A particle in a polyiamond of 17 triangles

·· ▲A ·· ▲B ·· ·· ··
·· ▼C ▲D ▼E ▲F ▼G ▲H
·· ▲I ▼J ▲K ▼L ▲M ▼N
▲O ▼P ·· ▼Q ·· ·· ··

These equilateral triangles of side 1 are joined along their common edges. Bound the lowest eigenvalue λ₁ of the continuum −∇² with hard walls. How fast do the bounds converge?

Bounds are rounded outwards (lower ones down, upper ones up), and the tabulated levels μ are rounded down. Gaps and errors come from the printed numbers.

The area is 17√3/4, so Faber–Krahn gives λ₁ ≥ 2.468. Along the three lattice directions, chord lengths ℓ are at most (4, 3, 3) in D, E and J; (3, 3, 3) in F, K and L; (3, 3, 2) in G and M. Each chord costs at least π²/ℓ², |∇ψ|² is 2/3 of the three squared derivatives' sum, and no triangle, listed or not, has a smaller Σ1/ℓ² than the first, so λ₁ ≥ (2π²/3)(1/16 + 1/9 + 1/9) ≥ 1.873.

Crouzeix–Raviart functions are linear on each triangle and match only at edge midpoints. Their lowest level μ obeys μu = 16u − 4s, where s sums u over the other edges of an edge's two triangles. By Collatz–Wielandt, the largest s/u for any positive u on the 18 inner edges bounds μ from below:

edge | u | s | s/u ≤
AC | 11 | 35 | 3.182
BE | 31 | 51 + 51 = 102 | 3.291
CD | 35 | 11 + 51 + 52 = 114 | 3.258
DE | 51 | 31 + 35 + 52 + 51 = 169 | 3.314
DJ | 52 | 35 + 51 + 35 + 51 = 172 | 3.308
EF | 51 | 31 + 51 + 35 + 52 = 169 | 3.314
FG | 35 | 51 + 52 + 13 = 116 | 3.315
FL | 52 | 51 + 35 + 51 + 35 = 172 | 3.308
GH | 13 | 35 + 8 = 43 | 3.308
HN | 8 | 13 + 13 = 26 | 3.250
IJ | 35 | 52 + 12 + 51 = 115 | 3.286
IP | 12 | 35 + 4 = 39 | 3.250
JK | 51 | 52 + 35 + 51 + 31 = 169 | 3.314
KL | 51 | 52 + 51 + 31 + 35 = 169 | 3.314
KQ | 31 | 51 + 51 = 102 | 3.291
LM | 35 | 52 + 51 + 13 = 116 | 3.315
MN | 13 | 8 + 35 = 43 | 3.308
OP | 4 | 12 | 3.000

So μ ≥ 16 − 4×116/35 = 96/35, from FG and LM. Liu's bound 1/λ₁ ≤ 1/μ + (0.1893h)² allows for what such functions miss on triangles of side h. With h = 1 it gives λ₁ ≥ 2.497. From above, take a continuous piecewise linear ψ with these values on the lattice with h = 1/2, where dots lie on the wall:

         ·       ·
       ·   ·   ·   ·
     ·   1   ·   6   ·   ·   ·
       ·   6  13  15  12   7   ·
         ·  12  19  19  14   6   ·
       ·   6  13  15  12   7   ·
     ·   1   ·   6   ·   ·   ·
   ·   0   ·   ·   ·
 ·   ·   ·       ·

With Σψ² = 2418 and Σψψ′ = 5523 over neighbouring pairs, λ₁ ≤ 32(7254 − 5523)/(7254 + 5523) ≤ 4.336. On finer meshes, the same two methods give:

h | edges | μ | lower | upper | gap/upper | time
1/2 | 87 | 3.4092 | 3.308 | 4.331 | 24% | 10 ms
1/4 | 378 | 3.63989 | 3.6104 | 3.9519 | 8.6% | 20 ms
1/8 | 1572 | 3.7242 | 3.7164 | 3.8366 | 3.1% | 60 ms
1/16 | 6408 | 3.755696 | 3.75372 | 3.79786 | 1.2% | 0.4 s (also bounding λ₂ to λ₅)

Given λ₂ ≥ 7.41 from the last mesh, Lehmann–Goerisch with 2093 quartic functions narrows this to 3.77550 ≤ λ₁ ≤ 3.77569.

Against λ₁ ≈ 3.77560, halving h divides the lower bound's error by 2.83, 2.79 and 2.71 in turn, and the upper bound's by 3.15, 2.89 and 2.74. The widest corners are 300°, where ψ grows as r^(3/5), so the factor should tend to 2^(6/5) = 2.30 rather than 4.